Random springs in a harmonic ladder with unequal legs: the zero-point energy

Atoms of mass 1 (A) and 2 (B) on the infinite ladder with unequal legs (one leg of A sites and one of B sites) have one displacement x each. An A site (1/2 of all) has 2 AA bonds and 1 rung bond, and a B site has 2 BB bonds and 1 rung bond. A bond costs ½K(x_i − x_j)², with K = 1 (AA), 2 (BB) and 1 (rung), and each site has a tether x². Independently, with probability 1/2, each BB bond has its stiffness multiplied by 9.
Bound the quantum ground-state energy per atom, e, with ħ = 1.

Bounds and ranges, including those in percent, are rounded outwards (lower ends down, upper ends up). Gaps and other percentages come from the printed bounds.

Let ξ = 1 or 9 be the factor on a BB bond's stiffness, so that ξ_k = ⟨ξᵏ⟩ = 5, 41, 365, 3281. With D the force-constant matrix in mass-weighted coordinates, e = ½ tr √D per atom. This is 1.005705 to 1.005706 if every ξ = 1, and 1.574738 to 1.574739 if every ξ = 9. It is jointly concave in the ξ's and, as a trace norm, jointly convex in their square roots. By Jensen's inequality, the uniform crystal with ξ = 5 gives e ≤ 1.3466, and that with ξ = 4 = ⟨√ξ⟩² gives e ≥ 1.2776. Raising one ξ lowers D^(−1/2), and with it the slope of e in any other, so e is also concave in the probability. Two pure domains thus give e ≥ 1/2 × 1.005705 + 1/2 × 1.574738 ≥ 1.2902.

At most μ₀ = 1 mode per atom can have ω > 0. The moments μ_k = tr Dᵏ per atom are sums over closed walks on the springs. Staying on one has the weight K(1/m_i + 1/m_j), and stepping to another at the same atom ±K/m (a tether is a spring with one end fixed). Using one BB bond j times brings a factor ξ_j:
μ₁ = 13/4 + ξ₁ = 33/4
μ₂ = 121/8 + 3ξ₁ + 2ξ₂ + ξ₁² = 1097/8
μ₃ = 1345/16 + (33/4)ξ₁ + 9ξ₂ + (9/2)ξ₁² + 4ξ₃ + 6ξ₁ξ₂ = 52749/16
μ₄ = 16161/32 + (63/2)ξ₁ + 31ξ₂ + (31/2)ξ₁² + 24ξ₃ + 36ξ₁ξ₂ + 8ξ₄ + 16ξ₁ξ₃ + 9ξ₂² + 2ξ₁²ξ₂ = 2914817/32

Now 2e sums ω over the modes, and μ_k sums ω²ᵏ. By Hölder's inequality, e ≤ ½√(μ₀μ₁) ≤ 1.4362 and e ≥ ½√(μ₁³/μ₂) ≥ 1.0117. Polynomials that are nonnegative for ω ≥ 0 and have no odd power beyond ω, summed over the modes, do better:
(ω − 2)²(ω − 5)²(ω² + 14ω + 59) = ω⁶ − 68ω⁴ + 2211ω² − 6860ω + 5900 ≥ 0, so 13720e ≤ 5900μ₀ + 2211μ₁ − 68μ₂ + μ₃, or e ≤ 1.3202.
ω(ω − 3)²(ω − 5)²(79ω³ + 1264ω² + 7201ω + 15360) = 79ω⁸ − 5597ω⁶ + 145549ω⁴ − 2066175ω² + 3456000ω ≥ 0, so 6912000e ≥ 2066175μ₁ − 145549μ₂ + 5597μ₃ − 79μ₄, or e ≥ 1.2071.

Such polynomials with n double roots need the moments up to μ_2n, and the best roots are Gauss nodes. The moments are exact, from an expansion in the fluctuations of ξ with the listed number of terms.
n | μ_2n/μ_(2n−1) | terms | e ≥ | e ≤ | gap/upper bound | seconds from n − 1 to n
2 | 27.6 | 43 | 1.227 | 1.319 | 7.0% | 0.002
3 | 30.4 | 123 | 1.275 | 1.308 | 2.5% | 0.002
4 | 31.8 | 312 | 1.2884 | 1.3035 | 1.2% | 0.003
5 | 32.6 | 736 | 1.2960 | 1.3023 | 0.48% | 0.003
6 | 33.2 | 1656 | 1.2987 | 1.3019 | 0.25% | 0.007
8 | 33.9 | 7684 | 1.30096 | 1.30160 | 0.049% | 0.02
10 | 34.4 | 33332 | 1.301461 | 1.301573 | 0.0086% | 0.1
12 | 34.8 | 139460 | 1.301545 | 1.301568 | 0.0018% | 0.6
14 | 35.0 | 571972 | 1.301561 | 1.301567 | 0.00046% | 3
In all, 1.301561 ≤ e ≤ 1.301567.

The random mixture lies 0.878% to 0.880% above two pure domains. At other probabilities, with n = 15:
probability | μ₁ | μ₂ | e ≥ | e ≤ | excess over domains
0.1 | 5.05 | 41.765 | 1.066369 | 1.066370 | 0.353% to 0.355%
0.25 | 6.25 | 75.125 | 1.156030 | 1.156032 | 0.702% to 0.703%
0.75 | 10.25 | 207.125 | 1.441513 | 1.441516 | 0.630% to 0.631%
0.9 | 11.45 | 252.965 | 1.522347 | 1.522351 | 0.297% to 0.298%